N–H stretches of selenoformamide with 2 quanta

In selenoformamide (SMILES NC=[Se]), take 2 N–H bonds that share their N atom, namely those of the NH₂ group, and no other motion. With Δrᵢ a bond's extension and Morse parameters a = (2.15, 2.13) Å⁻¹, let xᵢ = aᵢΔrᵢ ∈ ℝ, pᵢ = −i∂/∂xᵢ and yᵢ = 1 − exp(−xᵢ). Masses, angles and B3LYP/def2-SVP force constants, rounded, give in cm⁻¹

H = 82.9p₁² + 81.3p₂² − 5.29p₁p₂ + 39700y₁² + 40100y₂² − 510y₁y₂.

With eigenvalues E₀ ≤ E₁ ≤ … counted by multiplicity, enclose the cluster E₃ to E₅, in which the bonds share 2 quanta. All claims are about this model, not about experiment.

Bounds, including derived ones and the highest Ritz value, are rounded outwards (lower ones down, upper ones up), and the fraction paid for each cross term is rounded up. Percentages come from the printed numbers.

Uncoupled, the Morse levels are 3628.294(v + ½) − 82.9(v + ½)² for bond 1 and 3611.166(v + ½) − 81.3(v + ½)² for bond 2. In products of those states the cluster's diagonal energies are 10336.6 for |20⟩; 10487.4 for |11⟩; 10311.9 for |02⟩. Moving one quantum gives elements such as ⟨20|H|11⟩ = −88.7 and ⟨11|H|02⟩ = −88.8; for harmonic bonds 1 and 2 with a single quantum it would be −2.645·22.05 − 255/22.05 = −69.9, where 22.05 is the geometric mean of √(39700/82.9) and √(40100/81.3). The eigenvalues of this block are the usual local-mode estimate, and are not bounds.

To count levels, pay for each cross term out of its two squares (2|ab| ≤ a² + b²). That leaves 0.967 of the pᵢ² terms and 0.993 of the yᵢ² terms, so H is at least a sum of Morse oscillators with levels 3555.416(v + ½) − 80.1643(v + ½)² for bond 1 and 3538.631(v + ½) − 78.6171(v + ½)² for bond 2. It gives E₃ ≥ 10112.8, which is 139 too low. But it has just 6 states with at most 2 quanta, and the lowest of the others, |03⟩, proves E₆ ≥ 13179.8.

That is 2625 above the highest Ritz value in those 6 products, 10555.24, so Temple's inequality, with that Ritz vector's variance, gives E₅ ≥ 10552.40. For the other levels it would divide by spacings inside the cluster. Lehmann's method needs only the outer gap: if (H − λ)(H − 13179.8) is negative on a j-dimensional space, then E_(6−j) > λ. The table gives the distance between Lehmann's and Ritz's bounds before rounding, for three levels and for the widest in the cluster, which is also given relative to the cluster's spread of 303.

quanta in the basis | functions | E₀ | E₃ | E₅ | widest | widest/spread | time
≤ 2 | 6 | 0.019 | 2.3 | 2.8 | 2.8 | 0.92% | 20 ms
≤ 4 | 15 | 0.00015 | 0.44 | 0.17 | 0.44 | 0.15% | 20 ms
≤ 6 | 28 | 2.7×10⁻⁶ | 0.0076 | 0.0029 | 0.0076 | 0.0025% | 30 ms
≤ 8 | 45 | 1.6×10⁻⁷ | 0.00020 | 9.4×10⁻⁵ | 0.00020 | 6.6×10⁻⁵% | 40 ms

The best enclosures are 3578.12339 ≤ E₀ ≤ 3578.12340 and the following. The last column is the Ritz state's weight on products with all quanta in one bond, uncertified.

level | enclosure | block's eigenvalue | which is | weight
E₃ | [10251.3471, 10251.3474] | 10252.246 | too high | 0.78
E₄ | [10327.5439, 10327.5442] | 10328.61 | too high | 0.99
E₅ | [10553.9533, 10553.9535] | 10554.99 | too high | 0.23

The same calculation encloses the lower clusters. The lowest 2 levels of a cluster span [131.04, 131.05] with 1 quantum and [76.196, 76.198] with 2. So for these N–H bonds the span provably shrinks from 1 to 2 quanta.

Gaps and ratios use the printed bounds unless stated. Intermediate decimals and uncertified values are each rounded from full precision.